Carrying a lower bound's operators from one geometry to the next: 11 electrons in 7 orbitals of F···H···NH₂ with H1 1.05 Å from F and 1.41 Å from N

The reacting complex F···H···NH₂, with H1 1.05 Å from F and 1.41 Å from N, in a straight line. Its heavy atoms lie in the xy plane. We keep 11 electrons in 7 localized ROHF/6-31G orbitals of the doublet, and freeze the other 8. Filled in the mean field: 1 = s(F), 2 = σ(H1–F), 3 = sp(N), 4 = pz(F), 5 = p(F). Half filled: 6 = p(N). Empty: 7 = σ*(H1–F).

Let a_p and b_p remove an up and a down electron from orbital p, and E_pq = a_p†a_q + b_p†b_q. Then H = Σ h_pq E_pq + ½ Σ (pq|rs) (E_pq E_rs − δ_qr E_ps) is defined by these rounded integrals, with h_pq = h_qp and (pq|rs) = (qp|rs) = (rs|pq). Any others are set to zero. That can drop small repulsion integrals, apart from their mean field, which we add to h. With that and the rounding, this H is only a model of the active space. Energies are in millihartree.
h11 = −7177, h22 = −6847, h33 = −4119, h44 = −6651, h55 = −6652, h66 = −3569, h77 = −4789, h12 = −505, h13 = 7, h16 = 113, h17 = 105, h23 = 80, h25 = 2, h26 = −397, h27 = 962, h35 = 7, h36 = 219, h37 = −308, h56 = −92, h67 = 386
(11|11) = 985, (11|22) = 666, (11|33) = 231, (11|44) = 842, (11|55) = 842, (11|66) = 211, (11|77) = 490, (22|22) = 886, (22|33) = 325, (22|44) = 738, (22|55) = 738, (22|66) = 276, (22|77) = 671, (33|33) = 757, (33|44) = 249, (33|55) = 250, (33|66) = 603, (33|77) = 452, (44|44) = 888, (44|55) = 800, (44|66) = 223, (44|77) = 530, (55|55) = 888, (55|66) = 223, (55|77) = 530, (66|66) = 669, (66|77) = 372, (77|77) = 658
(12|12) = 43, (14|14) = 145, (15|15) = 145, (17|17) = 33, (23|23) = 10, (24|24) = 64, (25|25) = 64, (26|26) = 17, (27|27) = 166, (36|36) = 74, (37|37) = 63, (45|45) = 44, (47|47) = 20, (57|57) = 20, (67|67) = 28
(11|12) = −30, (11|13) = 25, (11|16) = −58, (11|17) = 52, (11|23) = −31, (11|26) = 73, (11|27) = −184, (11|36) = −26, (11|37) = 60, (11|56) = 16, (11|67) = −63, (22|12) = 69, (22|17) = −58, (22|23) = −12, (22|26) = 73, (22|27) = −126, (22|36) = −39, (22|37) = 84, (22|56) = 10, (22|67) = −69, (33|13) = −11, (33|16) = 25, (33|17) = −26, (33|26) = −39, (33|27) = 66, (33|37) = −110, (33|67) = 39, (44|12) = 42, (44|16) = −33, (44|17) = −10, (44|23) = −29, (44|26) = 74, (44|27) = −183, (44|36) = −28, (44|37) = 64, (44|56) = 14, (44|67) = −63, (55|12) = 42, (55|16) = −33, (55|17) = −10, (55|23) = −29, (55|26) = 74, (55|27) = −183, (55|36) = −28, (55|37) = 64, (55|56) = 16, (55|67) = −63, (66|16) = 27, (66|17) = −16, (66|26) = −42, (66|27) = 38, (66|36) = 25, (66|37) = −90, (66|67) = 64, (77|12) = 27, (77|13) = −13, (77|17) = −52, (77|23) = 18, (77|26) = 23, (77|27) = 17, (77|36) = −48, (77|37) = 50, (77|67) = −36
(12|16) = 11, (12|17) = −32, (12|27) = −25, (14|24) = 54, (14|47) = −20, (15|25) = 54, (15|57) = −20, (16|17) = −12, (16|27) = 14, (23|27) = 36, (23|36) = −12, (24|47) = −28, (25|57) = −28, (26|27) = −39, (26|37) = 15, (26|67) = −13, (27|67) = 16, (37|67) = −30

E₀ is the lowest energy of this finite-basis H for 11 electrons with total spin 1/2. ⟨H⟩ is linear in the moments γ_pq = ⟨E_pq⟩ and Γ(pq|rs) = ⟨E_pq E_rs⟩ − δ_qr γ_ps, the spin-free one- and two-electron reduced density matrices (RDMs). As H is real, we can take the state to be real, with γ_pq = γ_qp and Γ(pq|rs) = Γ(rs|pq) = Γ(qp|sr). Minimizing ⟨H⟩ over all values of the moments that meet a chosen set of necessary conditions is a semidefinite program, and gives a lower bound (the variational 2-RDM method, or bootstrap).

Our operators are the excitations E_pq, the triplet excitations M_pq = √6 b_p†a_q, the singlet pairs S_pq = b_q a_p + b_p a_q, the triplet pairs T_pq = √6 a_q a_p, the hole pairs S† and T†, and c_p = √2 a_p and c†. The square roots only clear fractions. Averaging a state over all directions of its spin leaves γ and Γ unchanged, so we always do so, for trial states too. Then γ and Γ determine the averages of our operators' products.

The N-representability conditions that we impose are:
- Sum rules, two for the number of electrons and one for the total spin: Σ γ_pp = 11, Σ_r Γ(pq|rr) = 10γ_pq and Σ Γ(pq|qp) = −40.
- Box bounds: 0 ≤ γ_pp ≤ 2, 0 ≤ Γ(pp|qq) ≤ 4, and any other γ is within ±1 and Γ within ±2.
- ⟨A†A⟩ ≥ 0 for each single operator A above.
- The square O†O has ⟨O†O⟩ ≥ 0 for every real combination O of the operators in a chosen basis, so that their moment matrix ⟨A†B⟩ is positive semidefinite. It has a block for each type of operator, and the constant 1 counts as type E. Complete blocks give the P (S, T), Q (S†, T†) and G (E, M) conditions.

This H is small enough to diagonalize, so we do that first. To make a trial state, we take the main kets of the exact lowest state, and optimize and round their amplitudes. This trial state, which we don't normalize, gives an upper bound. In its kets, pq creates the singlet pair a_p†b_q† + a_q†b_p†, pp creates a_p†b_p†, and a lone p creates a_p†.
ψ = 500|11 22 33 44 55 6⟩ − 39|11 33 44 55 77 6⟩ − 14|11 33 44 55 66 7⟩ − 13|11 22 44 55 77 6⟩ + 11|11 33 44 55 66 2⟩ − 9|11 33 44 55 67 2⟩ + 8|11 37 44 55 66 2⟩ − 8|12 33 44 55 77 6⟩ − 8|22 33 44 55 66 1⟩ − 7|11 22 44 55 77 3⟩ − 6|22 33 44 55 77 6⟩ + 5|11 22 33 44 66 5⟩ + 5|11 33 44 55 77 2⟩ − 4|11 22 33 44 77 6⟩ − 4|11 22 33 55 77 6⟩ − 4|12 33 44 55 66 7⟩ − 3|22 33 44 55 66 7⟩ + 3|22 33 44 55 67 1⟩ − 3|22 37 44 55 66 1⟩ + 3|27 33 44 55 66 1⟩
Its energy is U ≈ −37400.415, and its correlation energy, counted from its first ket, is 18.4. The orbitals hold 2.00, 1.98, 2.00, 2.00, 2.00, 1.00 and 0.02 electrons. By the gap we mean U minus the lower bound, and by a gain or loss a rise or fall of the lower bound. We also solve with complete blocks beforehand, and use that bound and E₀ to judge our progress and decide when to stop.

We start from 49 operators, and add 3 by a quick search that, after each solve, takes the candidate with the highest estimated gain per operator. That gives this basis:
Complete blocks: S†, T†
Block S: S37, S67, S77
The bound is then −37434.3.

At each step we look for single operators or small groups that would rule out the current minimizer, and shortlist them, mainly by cheap estimates that use ψ. We try each candidate by solving again, and keep the one that raises the bound most per operator. Those that we show or work through are picked afterwards: the winner, and a sample that favours large gains and violations. Choices are made before rounding, and ties or very near ties are broken arbitrarily. Gains, losses and computed bounds follow from the rounded gaps, so a very small gain or loss shows as zero. Moments, matrix entries, weights and other diagnostics are each rounded from unrounded values, so they can disagree in the last digits, or show as zero when small. Numbers are computed in floating point unless they are called proved. Proved bounds are rounded outwards, and the windows between them come from the printed numbers, as do percentages. By the minimizer we mean the optimal moments, taken near their analytic centre if they aren't unique.

In tables, O combines the new operators, and perhaps some already in the basis, so that its square has a negative average at the minimizer.

Steps 1 to 14, showing only what we keep:
step | gap | add | O | ⟨O†O⟩ | in ψ | gain
1 | 33.9 | S22 | S77 + 0.9 S37 + 0.2 S22 | −0.059 | 0.080 | 5.3
2 | 28.59 | S26 | S77 − 0.8 S67 + 0.4 S26 + 0.2 S22 | −0.12 | 0.18 | 3.68
3 | 24.91 | M17, M26, M77 | M77 + 0.8 M17 − 0.5 M26 | −0.55 | 0.015 | 5.13
4 | 19.78 | S23 | S77 + 0.9 S37 + 0.1 S22 − 0.1 S23 | −0.016 | 0.040 | 1.14
5 | 18.64 | S36 | S77 + 0.5 S37 − 0.2 S36 + 0.1 S22 | −0.013 | 0.043 | 0.74
6 | 17.90 | M37 | M77 − 0.7 M37 | −0.057 | 0.0094 | 0.70
7 | 17.20 | S33 | S77 + 0.1 S22 − 0.1 S36 + 0.07 S33 | −0.010 | 0.019 | 0.73
8 | 16.47 | S66 | S77 + 0.6 S66 − 0.2 S36 + 0.1 S22 | −0.10 | 0.042 | 0.76
9 | 15.71 | S27 | S27 − 0.8 S77 − 0.1 S22 | −0.063 | 0.012 | 0.73
10 | 14.98 | S12 | (no short one found with round coefficients and a sizeable violation) | – | – | 0.63
11 | 14.35 | M27, M63, M66, M72 | M27 − 0.1 M63 − 0.1 M72 + 0.05 M66 | −0.022 | 0.032 | 2.61
12 | 11.74 | M12 | M27 − 0.6 M12 + 0.3 M37 − 0.1 M72 − 0.06 M63 + 0.05 M66 | −0.0073 | 0.016 | 0.57
13 | 11.17 | M67 | M67 + 0.9 M77 | −0.066 | 0.046 | 0.48
14 | 10.69 | M16 | M16 − 0.9 M27 + 0.4 M26 + 0.4 M67 + 0.1 M72 + 0.05 M63 | −0.0058 | 0.017 | 0.41

Step 15. The gap is 10.28. We try 40 candidates, and show 7.
Gains from some candidates: E37, E62 and E65 → 0.49; M13 → 0.22; M23 → 0.13; M57 → 0.05; M62 → 0.20; S55 → 0.04; S57 → 0.05.
A larger group can help where its members can't. So when progress is slow, we may also add many of a block's operators at once, and repeatedly drop those that the certificate needs least. Of the groups along the way that are small enough for one step (never over 14) and keep over 15% of the gain that the pruning starts with, we take the one that gains most per operator. Blocks that are hardly violated or lack fewer than four operators are left out. A dash means that the operators added gain too little to be worth pruning, or that pruning left no such group.
block | lowest eigenvalue if complete | missing operators | gain from all | group left by pruning | its gain | per operator
E | −0.069 | 50 | 7.11 | 1, E33, E37, E62, E66, E67, E73 | 4.33 | 0.62
M | −0.14 | 38 | 1.99 | M11, M13, M71 | 0.67 | 0.22
S | −0.071 | 17 | 0.89 | S11, S13, S16, S25, S35, S56, S57 | 0.74 | 0.11
We keep the constant, E33, E37, E62, E66, E67 and E73.

With 26 operators added, the gap is 5.95. We stop here, and accept this gap against the 2.077 that complete blocks would leave. We try removing each operator in turn, and drop S27 and S37, which add little. The gap is then 6.03.

The dual solution is a certificate: it writes ⟨H⟩ as the bound plus nonnegative terms, such as weighted squares. A term's slack is its value in ψ, so the slacks add up to the gap and show where the bound, or ψ, falls short. In a tight certificate, an operator's square can therefore have a large weight only if the operator nearly annihilates ψ. A certificate's split into squares isn't unique, so squares that we quote in different places can come from different splits.

The sum-of-squares certificate for the conditions that we chose, rounded to rational numbers and verified in exact arithmetic, proves E₀ ≥ −37406.45. These are some of its main squares:
weight | operator | slack
420 | S27† + 0.34 S17† − 0.2 S26† − 0.2 S22† + … | 0.2
168 | E37 − 0.68 E66 − 0.53 E33 + 1.72 + … | 0.6
136 | M27 − 0.57 M12 + 0.52 M17 − 0.26 M16 + … | 0.4
135 | S77 − 0.29 S67 + 0.09 S22 − 0.08 S36 + … | 1.1
Since S27† puts an electron into the nearly full σ(H1–F), it nearly annihilates ψ, and its square averages to only 0.0022 there.
Since E37 puts an electron into the nearly full sp(N), it nearly annihilates ψ, and its square averages to only 0.0027 there.
To see why S77 and S22 go together, note that S77|11 33 44 55 77 6⟩ = S22|11 22 33 44 55 6⟩. These kets have amplitudes −39 and 500 in ψ, so they cancel in S77 + 0.078 S22. Its square averages to 0.0070 in ψ, against 0.031 for S77 alone.

With the trial state, we have proved −37406.45 ≤ E₀ ≤ −37400.41, a window of 6.04, or 33% of ψ's correlation energy. Our earlier diagonalization gave E₀ ≈ −37400.66, so the lower bound is off by 5.79 and the upper by 0.25.

The next geometry: 11 electrons in 7 orbitals of F···H···NH₂ with H1 0.94 Å from F and 2.30 Å from N. The orbitals are now 1 = sp(F), 2 = σ(H1–F), 3 = sp(N), 4 = pz(F), 5 = p(F), 6 = p(N), 7 = σ*(H1–F). We number each geometry's orbitals to match the last as well as we can, by their names, integrals and mean-field density, and carry each operator over by those numbers. H now has these integrals:
h11 = −7036, h22 = −6769, h33 = −3398, h44 = −6567, h55 = −6567, h66 = −3044, h77 = −4764, h12 = −527, h13 = −19, h16 = 52, h17 = 3, h23 = 79, h26 = −124, h27 = 1144, h35 = 1, h36 = 114, h37 = −95, h67 = 137
(11|11) = 998, (11|22) = 658, (11|33) = 165, (11|44) = 847, (11|55) = 847, (11|66) = 154, (11|77) = 533, (22|22) = 921, (22|33) = 212, (22|44) = 745, (22|55) = 745, (22|66) = 195, (22|77) = 720, (33|33) = 759, (33|44) = 176, (33|55) = 176, (33|66) = 613, (33|77) = 256, (44|44) = 898, (44|55) = 809, (44|66) = 164, (44|77) = 576, (55|55) = 898, (55|66) = 164, (55|77) = 576, (66|66) = 672, (66|77) = 233, (77|77) = 663
(12|12) = 33, (14|14) = 141, (15|15) = 141, (17|17) = 42, (24|24) = 67, (25|25) = 67, (27|27) = 186, (36|36) = 78, (37|37) = 10, (45|45) = 45, (47|47) = 24, (57|57) = 24, (67|67) = 7
(11|12) = −17, (11|13) = 10, (11|16) = −19, (11|17) = 75, (11|23) = −14, (11|26) = 20, (11|27) = −195, (11|36) = −13, (11|37) = 23, (11|67) = −25, (22|12) = 57, (22|16) = −4, (22|17) = −58, (22|23) = −13, (22|26) = 23, (22|27) = −135, (22|36) = −21, (22|37) = 31, (22|67) = −30, (33|16) = 7, (33|17) = −17, (33|23) = 3, (33|26) = −8, (33|27) = 32, (33|36) = 3, (33|37) = −55, (33|67) = 32, (44|12) = 45, (44|13) = 4, (44|16) = −11, (44|17) = 3, (44|23) = −15, (44|26) = 22, (44|27) = −200, (44|36) = −15, (44|37) = 24, (44|67) = −26, (55|12) = 45, (55|13) = 4, (55|16) = −11, (55|17) = 3, (55|23) = −15, (55|26) = 22, (55|27) = −200, (55|36) = −15, (55|37) = 24, (55|67) = −26, (66|16) = 7, (66|17) = −15, (66|26) = −9, (66|27) = 27, (66|36) = 12, (66|37) = −41, (66|67) = 41, (77|12) = 20, (77|17) = −51, (77|23) = −4, (77|26) = 11, (77|27) = −19, (77|36) = −28, (77|37) = 27, (77|67) = −26
(12|17) = −27, (12|27) = −32, (13|17) = 3, (13|27) = −3, (14|24) = 57, (14|47) = −21, (15|25) = 57, (15|57) = −21, (16|17) = −4, (16|27) = 5, (17|27) = −18, (17|36) = 3, (23|27) = 11, (24|47) = −32, (25|57) = −32, (26|27) = −12, (27|36) = −6, (27|67) = 4, (37|67) = −7

As before, we first diagonalize H, solve with complete blocks, and make a trial state:
ψ = 500|11 22 33 44 55 6⟩ − 46|11 33 44 55 77 6⟩ − 14|12 33 44 55 77 6⟩ − 10|22 33 44 55 77 6⟩ − 6|11 22 33 44 77 6⟩ − 6|11 22 33 55 77 6⟩ + 5|11 27 33 44 55 6⟩ − 4|11 33 44 55 66 7⟩ − 3|17 22 33 44 55 6⟩ − 2|11 22 44 55 77 6⟩ − 2|11 27 44 55 66 3⟩ − 2|12 33 44 55 66 7⟩ + 2|17 22 44 55 66 3⟩ − |11 22 44 55 77 3⟩
Its energy is U ≈ −36229.517, and its correlation energy, counted from its first ket, is 20. The orbitals hold 2.00, 1.98, 2.00, 2.00, 2.00, 1.00 and 0.02 electrons.

With the same 76 operators, the bound is −36232.333 and the gap is 2.816. This is what removing some of them would lose, for the last H and for this one:
operator | loss before | loss now
M27 | 3.42 | 7.05
M72 | 2.58 | 1.04
S26 | 1.64 | 0.24
S27† | 708 | 628
S33† | 72.7 | 36.5
S34† | 10.02 | 1.56
S47† | 424 | 426
S67† | 59.0 | 17.21

Step 1. The gap is 2.816. We try 29 candidates, and show 9.
Terms with most slack, taking at most one from each block: the square of S77 − 0.15 S67 + 0.09 S22 − 0.07 S12 + … with weight 197 has 0.7; the square of T23† + 0.63 T12† − 0.37 T13† − 0.25 T17† + … with weight 31 has 0.6; the square of S11† + 0.61 S55† + 0.61 S44† + 0.3 S27† + … with weight 111 has 0.44.
add | O | ⟨O†O⟩ | in ψ | gain
E27, E36, E72 | E36 − 0.8 E27 − 0.15 E72 | −0.027 | 0.012 | 0.747
E57, E77 | E57 + 0.7 E66 − 0.5 E77 − 0.4 E33 | −0.045 | 0.023 | 0.020
M52 | M27 − 0.8 M52 − 0.1 M72 | −0.0073 | 0.0058 | 0.001
M57 | M57 + M77 | −0.14 | 0.002 | 0.001
M71 | M27 − 0.1 M72 + 0.03 M71 | −0.0060 | 0.00064 | 0.786
S11 | S77 + 0.1 S22 − 0.07 S12 + 0.03 S11 | −0.0021 | 0.0023 | 0.418
S44 | S77 + 0.1 S22 − 0.07 S12 + 0.02 S44 | −0.0011 | 0.0032 | 0.212
S55 | S77 + 0.1 S22 − 0.07 S12 + 0.02 S55 | −0.0011 | 0.0032 | 0.213
S57 | S77 − 0.9 S57 + 0.1 S22 | −0.058 | 0.027 | 0.001
We keep M71, which moves an electron from sp(F) to σ*(H1–F) and flips its spin. The new certificate has M71 in the square of M27 − 0.7 M17 − 0.11 M72 + 0.05 M71 + …, with weight 102, and its cross terms with M71 supply −28 of the coefficient −36 of Γ(17|27) in ⟨H⟩.

Step 2. The gap is 2.030. We try 32 candidates, and show 6.
Terms with most slack: the square of T23† − 0.57 T13† + 0.52 T12† − 0.46 T27† + … with weight 27 has 0.6; the square of S77 − 0.21 S67 + 0.09 S22 − 0.06 S12 + … with weight 82 has 0.34.
The off-diagonal moments that lower the minimizer's energy most, relative to ψ, are γ67 = −0.007 (−0.001 in ψ; coefficient 274 in ⟨H⟩, counting every term with this moment), Γ(27|36) = 0.13 (0.01 in ψ; coefficient −12 in ⟨H⟩), Γ(27|55) = 0.0384 (0.0353 in ψ; coefficient −400 in ⟨H⟩) and Γ(27|44) = 0.0384 (0.0353 in ψ; coefficient −400 in ⟨H⟩).
add | O | ⟨O†O⟩ | in ψ | gain
E27, E36, E72 | E36 − 0.8 E27 − 0.1 E72 | −0.020 | 0.0027 | 0.596
E27, E63, E72 | E27 − 0.1 E63 + 0.1 E72 | −0.015 | 0.011 | 0.694
M11 | M12 − 0.8 M11 + 0.5 M77 + 0.4 M17 | −0.00088 | 0.00055 | 0.077
M56 | M56 − M77 | −0.041 | 0.0017 | 0.001
M62 | M77 − 0.7 M37 − 0.2 M27 − 0.05 M62 | −0.0020 | 0.0072 | 0.123
S11 | S77 − 0.2 S67 + 0.1 S22 − 0.06 S12 + 0.02 S11 + 0.02 S26 | −0.0012 | 0.0022 | 0.193
We keep E27, E63 and E72.

Step 3. The gap is 1.336. We try 24 candidates, and show 9.
add | O | ⟨O†O⟩ | in ψ | gain
E36 | E36 − 0.8 E27 − 0.1 E72 | −0.0049 | 0.0027 | 0.087
E71 | E27 + 0.1 E72 − 0.04 E63 − 0.03 E71 | −0.0010 | 0.0017 | 0.375
M56 | M56 − M77 | −0.037 | 0.0017 | 0.000
M57 | M57 + M77 | −0.028 | 0.0021 | 0.000
M62 | M27 − 0.8 M17 − 0.12 M72 + 0.05 M71 + 0.02 M62 | −0.0013 | 0.00068 | 0.114
M73 | M17 + 0.4 M37 + 0.03 M72 − 0.025 M71 − 0.01 M73 | −0.00045 | 0.00062 | 0.026
S11 | S77 − 0.3 S67 + 0.1 S22 − 0.06 S12 − 0.03 S36 + 0.02 S11 | −0.0014 | 0.0031 | 0.163
S44 | S77 − 0.3 S67 + 0.094 S22 − 0.06 S12 − 0.03 S36 + 0.015 S44 | −0.00030 | 0.0040 | 0.051
S57 | S77 − 0.5 S57 − 0.5 S67 + 0.1 S22 − 0.06 S12 | −0.0073 | 0.011 | 0.000
We keep E71, which moves an electron from sp(F) to σ*(H1–F). The new certificate has E71 in the square of E27 + 0.38 E66 − 0.03 E71 − 1.09 + …, with weight 340, and its cross terms with E71 supply −19 of the coefficient −36 of Γ(17|27) in ⟨H⟩.

With 5 operators added, the gap is 0.961. We stop here, and accept this gap against the 0.237 that complete blocks would leave. We try removing each operator in turn, and drop E73, M12, M16, M26, M63, M66, M67 and S23, which add little. The gap is then 1.014.

The sum-of-squares certificate for the conditions that we chose, rounded to rational numbers and verified in exact arithmetic, proves E₀ ≥ −36230.531. These are some of its main squares:
weight | operator | slack
373 | E27 + 0.3 E66 + 0.29 E33 − 0.91 + … | 0.05
191 | M17 + 0.34 M27 + 0.14 M37 + 0.07 M77 + … | 0.02
109 | M27 − 0.31 M77 + 0.1 M37 − 0.09 M72 + … | 0.03
60 | S77 − 0.3 S67 + 0.09 S22 − 0.06 S12 + … | 0.28
The operator M17 + 0.3 M27 puts an electron into the combination of orbitals φ1 + 0.3φ2 (where φ_p is orbital p), which already holds 2.00 electrons. So its square averages to only 0.00081 in ψ, against 0.0071 for M17 alone.

With the trial state, we have proved −36230.531 ≤ E₀ ≤ −36229.516, a window of 1.015, or 5.1% of ψ's correlation energy. Our earlier diagonalization gave E₀ ≈ −36229.605, so the lower bound is off by 0.926 and the upper by 0.089.

Here is a summary, with the gap that each H has if we give it the final basis, or complete blocks:
H1–F minus H1–N in Å | gap at first | added | dropped | kept | gap then | with the final basis | with complete blocks
−0.36 | 33.9 | 26 | 2 | 76 | 6.03 | 7.26 | 2.077
−1.36 | 2.816 | 5 | 8 | 73 | 1.014 | 1.014 | 0.237